The second gap of the optical lattice −cos 2x

An atom on the infinite line has H = −d²/dx² + V with V = −cos 2x, of period π, in recoil units. Bound the gap between bands 2 and 3.

Bounds are rounded outwards (lower ones down, upper ones up). Percentages, and bounds on the gap for this V, come from the printed numbers.

V is even, so by Floquet theory gap n lies between the levels aₙ and bₙ that grow out of cos nx and sin nx. Here they are a₂ and b₂, of period π. Adding the amplitudes gives V ≥ v = −1.

a₂ is the second level among 1, cos 2x, cos 4x, …, where
V × 1 = −cos 2x
V cos 2x = −0.5 − 0.5 cos 4x
V cos 4x = −0.5 cos 2x − 0.5 cos 6x
Twice the mean of f(H − E)g, for f and g up to cos 4x, is the matrix

  [−2E, −1, 0]
  [−1, 4 − E, −0.5]
  [0, −0.5, 16 − E]

At E = 4.101 its pivots in Gaussian elimination (exact in sign) are −8.20, 0.0209 and −0.0504. As two are negative, min–max gives a₂ < 4.101. On the omitted waves H − E ≥ q² + v − E, where q ≥ 6 is the wave number. So the Schur complement is at least the matrix minus Σ uuᵀ/(q² + v − E), with u each wave's column of couplings. For the lower bound take E = 4.1009:

omitted | u | denominator
cos 6x | (0, 0, −0.5) | 36 − 1 − 4.1009 = 30.8991

The entries that change are
(3, 3): 11.8991 − 0.25/30.8991 ≈ 11.8910091

The pivots become −8.20, 0.0210 and 9.48×10⁻⁵. As only one is negative, a₂ ≥ 4.1009.

b₂ is the lowest level among sin 2x, sin 4x, sin 6x, …, where
V sin 2x = −0.5 sin 4x
V sin 4x = −0.5 sin 2x − 0.5 sin 6x
V sin 6x = −0.5 sin 4x − 0.5 sin 8x
Up to sin 6x the matrix is

  [4 − E, −0.5, 0]
  [−0.5, 16 − E, −0.5]
  [0, −0.5, 36 − E]

At E = 3.9792 its pivots are 0.0208, 0.00157 and −127. As one is negative, b₂ < 3.9792. For the lower bound take E = 3.9791:

omitted | u | denominator
sin 8x | (0, 0, −0.5) | 64 − 1 − 3.9791 = 59.0209

The entries that change are
(3, 3): 32.0209 − 0.25/59.0209 ≈ 32.01666

The pivots become 0.0209, 0.0592 and 27.8. As none is negative, b₂ ≥ 3.9791.

So 0.1217 ≤ a₂ − b₂ ≤ 0.1219. With other numbers of waves in each sector:

waves | b₂ | a₂ | uncertainty/gap | time
2 | [3.979188, 3.979203] | [4.099, 4.122] | 19% | 7 ms
3 | [3.97918921, 3.97918922] | [4.100900, 4.100915] | 0.012% | 2 ms
4 | [3.97918921, 3.97918922] | [4.10090059, 4.10090060] | 1.6×10⁻⁵% | 2 ms

The gap therefore lies in [0.12171137, 0.12171139]. Against a₂ ≈ 4.100900596 (from a more precise calculation), the upper bound from three waves, 4.100914022, is 0.000013426 too high and the lower one, 4.100900162, is 0.000000434 too low. Aronszajn's projection of V − v on the same waves leaves it 0.000000213 too low.

Perturbatively, a₂ − b₂ is about twice the amplitude for scattering from wave number −2 to 2. Keeping only forward steps:
−2 → 0 → 2: (−0.5)×(−0.5)/4 ≈ 0.0625
Twice that is about 0.125, which is 1.03 times the true value.

Changing one amplitude:

amplitude of cos 2x | a₂ − b₂
−0.25 | [0.00779, 0.00780]
−0.5 | [0.0310, 0.0311]
−1 | [0.121, 0.122]
−2 | [0.454, 0.455]